He⁺ in an anisotropic trap, m = 1: a short moment bootstrap, with its complete proof

An electron moves at distance r from a charge 2 fixed at the origin, and at distance ρ from the z axis. A harmonic trap centred on the origin has frequency 0.8 along z and 2.5 across. E is the lowest level with angular momentum 1 about the z axis. In atomic units
  H = −∇²/2 + V, with V = −2/r + 25ρ²/8 + 8z²/25.
A large variational calculation gives a computed E, which guides the searches but is not used in the proofs. The task is to bound E from both sides without a basis set, by a proof that can be checked by hand.

The configurations are 0 ≤ ρ ≤ r, and V = −2/r + 8r²/25 + 561ρ²/200. The lowest state is unique and has no nodes beyond those that its symmetry forces, so it is χ times a function of r and ρ, where χ = x + iy. As ∇²χ = 0, ∇²(χf) = χΔf, where Δf = ∇²f + 2∇χ·∇f/χ. Then
  |∇r|² = 1, |∇ρ|² = 1, ∇r·∇ρ = ρ/r, Δr = 4/r, Δρ = 3/ρ.

Let ψ be the lowest state, ⟨X⟩ the mean of X with weight |ψ|², and g = ∇ ln(ψ/χ). For any function f, ⟨f(H − E)⟩ = 0, which after integrating by parts reads
  ⟨f|g|²/2 + f(V − E) − Δf/4⟩ = 0.
For any vector field Y, integrating by parts gives
  ⟨Y·g + div Y/2⟩ = 0,
where div includes the weight |χ|², so that div(h∇v) = ∇h·∇v + hΔv. Here Y and ∇f must stay bounded near the charges, have no jumps, and grow at most like a power, so that no boundary term is left. The bootstrap keeps a few of these identities, forgets that they come from a wave function, and allows any probability distribution of the configuration and of g that satisfies them. The bound is the lowest energy of any allowed distribution. An identity that this distribution already satisfies can't improve it alone. One that it violates may not either, if other distributions tie with it. To prove a bound, add the identities with multipliers, so that f and Y become sums, and κ multiplies the virial theorem, ⟨|g|²/2 − V′/2⟩ = 0, where V′ is the derivative of V with respect to a dilation, which multiplies each term by its degree in length. Completing the square in g gives
  ⟨f(V − E) − κV′/2 − Δf/4 + div Y/2 − |Y|²/(2(f + κ))⟩ ≤ 0, provided that f ≥ 0 and f + κ ≥ 0.
So if the function in these brackets is nowhere negative with E₀ in place of E, then (E − E₀)⟨f⟩ ≥ 0, and E ≥ E₀. “Proved” means that this was verified rigorously for all configurations by Bernstein subdivision. Proved bounds are rounded outwards. Limits are for ε → 0⁺, and a vanishing probability can still add to a mean that is large there. The distributions are rounded, so they meet even the kept identities only to within about 3% of their terms.

Each round scans a list of 11 simple identities for single additions, taking each f with its matching Y. It also looks for groups, by adding all the identities up to some degree and, if they gain, dropping the least useful in turn. It sets aside additions that gain too little, are numerically doubtful, or would bring more than 6 new identities or 12 in all. Of the rest it keeps the one with the largest estimate of ln(old gap/new gap)/(n + 1), even if another has a better bound. Here n is the number of identities added, and the gap is to the computed E. Any other additions shown are picked afterwards, and only if their bounds are worse and don't nearly tie. The tests on the distributions also come afterwards, and play no part in the choice.

Start with (1) and (2):
  (1) f = 1: ⟨|g|²⟩/2 − 2⟨1/r⟩ + 8⟨r²⟩/25 + 561⟨ρ²⟩/200 − E = 0.
  (2) Y = ∇r: ⟨∇r·g⟩ + 2⟨1/r⟩ = 0.
With f = 1 and Y = 1.6∇r, E ≥ 0.1 is proved.
The allowed distribution with the lowest energy is about this one (computed), which no wave function has:
  probability 1 at r = 1.24, ρ = 0 (along the axis), with g = −1.6∇r

Round 1. Some of the candidate identities, tested on this distribution with E = 0.1:
  (3) Y = r∇r: ⟨r∇r·g⟩ + 5/2 = 0.
    Here the left side is −1.98 + 2.50 ≈ 0.52.
  (4) The virial theorem, from ⟨[H, G]⟩ = 0 for the generator G of dilations: ⟨|g|²⟩/2 − ⟨1/r⟩ − 8⟨r²⟩/25 − 561⟨ρ²⟩/200 = 0.
    Here the left side is 1.28 − 0.81 − 0.49 + 0 ≈ −0.02.
  (5) f = ρ²: ⟨ρ²|g|²⟩/2 − 2 − 2⟨ρ²/r⟩ + 8⟨r²ρ²⟩/25 + 561⟨ρ⁴⟩/200 − E⟨ρ²⟩ = 0.
    Here the left side is 0 − 2.00 + 0 + 0 + 0 + 0 ≈ −2.00.
  (6) Y = ρ²∇r: ⟨ρ²∇r·g⟩ + 3⟨ρ²/r⟩ = 0.
    Here the left side is 0 + 0 ≈ 0.00.
  (7) Y = ρ∇ρ: ⟨ρ∇ρ·g⟩ + 2 = 0.
    Here the left side is 0 + 2.00 ≈ 2.00.
  (8) f = r: ⟨r|g|²⟩/2 − ⟨1/r⟩ − 2 + 8⟨r³⟩/25 + 561⟨rρ²⟩/200 − E⟨r⟩ = 0.
    Here the left side is 1.59 − 0.81 − 2.00 + 0.61 + 0 − 0.12 ≈ −0.73.
Adding identities to those kept so far would give (computed):
  (3): E ≥ 0.44
  (4): no gain (meaning under about 1% of what is left to gain)
  (5) and (6): no gain
  (7): E ≥ 2.62
  (3) and (7): E ≥ 2.94
  (3) and (8): E ≥ 0.44
Keep (3) and (7). With f = 1 and Y = (1 + 0.63r)∇r + 1.34ρ∇ρ, E ≥ 2.935 is proved.
The allowed distribution with the lowest energy is about this one (computed), which no wave function has:
  probability 0.927 at r = 0.824, ρ = 0.824 (perpendicular to the axis), with g = −1.52∇r − 1.1∇ρ
  probability 0.073 at r = 2.6, ρ = 0 (along the axis), with g = −2.64∇r
  probability 0.16ε at r = ε, ρ = 0 (at the origin, along the axis), with g = −∇r

Round 2. Some of the candidate identities, tested on this distribution with E = 2.935:
  (5) as above.
    Here the left side is 2.16 − 2.00 − 1.53 + 0.14 + 1.20 − 1.85 ≈ −1.88.
  (6) as above.
    Here the left side is −1.65 + 2.29 ≈ 0.64.
  (9) f = r²: ⟨r²|g|²⟩/2 − 5/2 − 2⟨r⟩ + 8⟨r⁴⟩/25 + 561⟨r²ρ²⟩/200 − E⟨r²⟩ = 0.
    Here the left side is 3.88 − 2.50 − 1.91 + 1.20 + 1.20 − 3.30 ≈ −1.43.
  (10) Y = r²∇r: ⟨r²∇r·g⟩ + 3⟨r⟩ = 0.
    Here the left side is −2.95 + 2.86 ≈ −0.09.
  (4) as above.
    Here the left side is 3.44 − 1.31 − 0.36 − 1.77 ≈ 0.00.
  (8) as above.
    Here the left side is 3.28 − 1.31 − 2.00 + 0.58 + 1.45 − 2.80 ≈ −0.80.
Adding identities to those kept so far would give (computed):
  (5) and (6): E ≥ 3.055
  (9) and (10): no gain
  (4): no gain
  (8): no gain
Keep (5) and (6). Leaving one of them out would give, for example (computed):
  (5) alone: no gain
With none left out, the optimum is near f = 1 + 0.0252ρ² and Y = (1 + 0.467r + 0.328ρ²)∇r + 1.35ρ∇ρ.
The search goes on, and adds identities in three more rounds. A short proof is then sought for each round in turn, from the last back, and this is the latest round that gives one. The best bound proved along the way, by Bernstein subdivision, is E ≥ 3.1153, with f = 1 + 0.43r + 0.023ρ², Y = (1.2675 + 1.234r + 0.2r² + 0.12ρ²)∇r + (0.8312ρ + 0.984rρ)∇ρ and κ = 0.1.

No short proof is found for E₀ = 3.05, so settle for E₀ = 3.03. Try larger and larger scales for the multipliers, rounding them to whole numbers one at a time and optimizing the rest again. The shortest proof found has f = 25 + ρ² and Y = (25 + 12r + 9ρ²)∇r + 34ρ∇ρ. Then
  Δf = 8
  div Y = 100/r + 196 + 54ρ²/r
  |Y|² = (25 + 12r + 9ρ²)² + 68ρ²(25 + 12r + 9ρ²)/r + 1156ρ²
  U = f(V − E₀) − Δf/4 + div Y/2 = 20.25 + 25ρ²/r + 8r² + 67.095ρ² + 0.32r²ρ² + 2.805ρ⁴
No term of f is negative, so it remains to show that 2fU ≥ |Y|². Multiply by D = 100r, which is positive:
  2DU = 4050r + 5000ρ² + 1600r³ + 13419rρ² + 64r³ρ² + 561rρ⁴
  D|Y|² = 62500r + 60000r² + 170000ρ² + 14400r³ + 242200rρ² + 21600r²ρ² + 61200ρ⁴ + 8100rρ⁴
  N = D(2fU − |Y|²) = 38750r − 60000r² − 45000ρ² + 25600r³ + 97325rρ² − 21600r²ρ² − 56200ρ⁴ + 3200r³ρ² + 19344rρ⁴ + 64r³ρ⁴ + 561rρ⁶
Put r = ρ + v, with ρ ≥ 0 and v ≥ 0. Then
  N = 38750ρ + 38750v − 105000ρ² − 120000ρv − 60000v² + 122925ρ³ + 174125ρ²v + 76800ρv² + 25600v³ − 77800ρ⁴ − 43200ρ³v − 21600ρ²v² + 22544ρ⁵ + 28944ρ⁴v + 9600ρ³v² + 3200ρ²v³ + 625ρ⁷ + 753ρ⁶v + 192ρ⁵v² + 64ρ⁴v³
    = 10(5 − 9ρ − 3v + 4ρ²)²(83ρ + 80v) + 20ρ(1 − ρ)²(451ρ² + 60v²) + 18000v(1 − v)² + 364ρ(7 − 6ρ − 5v)² + 164ρ + 750v + 276ρ² + 2380ρv + 371ρ³ + 10665ρ²v + 15830ρv² + 400v³ + 34320ρ³v + 244ρ⁵ + 16144ρ⁴v + 8400ρ³v² + 3200ρ²v³ + 625ρ⁷ + 753ρ⁶v + 192ρ⁵v² + 64ρ⁴v³
In the final forms, every term is a product of squares and of factors that are nonnegative in the allowed ranges, so N ≥ 0 everywhere, and E ≥ 3.03.

For an upper bound, try ψ = χP exp(−S), with S = αr and P a polynomial. With the parameters optimized (computed), a constant polynomial gives 3.5724. Add up to three more terms, one at a time, for as long as each closes at least 5% of the gap to the computed E and leaves the working short.
For the first of them, eight candidates are tried. The best, and a few of those that do clearly worse, would give:
  r² − ρ²: 3.5022
  r²: 3.2558
  rρ²: 3.4043
  ρ²: 3.3506
  r: 3.3048
Keep r².
The other seven are tried for the next term, and are listed in the same way:
  rρ²: 3.1395
  ρ⁴: 3.1704
  ρ²: 3.2125
  r⁴: 3.2419
Keep rρ².
The other six are tried for the next term, and are listed in the same way:
  ρ²: 3.1395
  ρ⁴: 3.1354
  r⁴: 3.1390
Keep ρ⁴.

Take S = 15r/4 and P = 4 + 30r² − 20rρ² + 3ρ⁴. By the variational principle E ≤ ⟨WP² + |∇P|²/2⟩/⟨P²⟩, where ⟨X⟩ is now the mean of X with weight |χ|² exp(−2S). Here
  W = V + ΔS/2 − |∇S|²/2 = 11/(2r) − 225/32 + 8r²/25 + 561ρ²/200
  P² = 16 + 240r² − 160rρ² + 900r⁴ + 24ρ⁴ − 1200r³ρ² + 580r²ρ⁴ − 120rρ⁶ + 9ρ⁸
  |∇P|²/2 = 1800r² − 3600rρ² + 800r²ρ² + 1720ρ⁴ − 480rρ⁴ − 240ρ⁶/r + 72ρ⁶
Averaged over directions with weight |χ|², ρ² → 4r²/5, ρ⁴ → 24r⁴/35, ρ⁶ → 64r⁶/105, ρ⁸ → 128r⁸/231 and ρ¹⁰ → 512r¹⁰/1001. The radial integral has the weight r⁴, with r from 0 to ∞. Every integrand is then a polynomial times an exponential, and ∫rⁿ exp(−kr) = n!/kⁿ⁺¹.
With the exact means, ⟨P²⟩ ≈ 211.901 and ⟨WP² + |∇P|²/2⟩ ≈ 664.464, which proves E ≤ 3.1358.

Together, 3.03 ≤ E ≤ 3.1358, a window of 0.1058.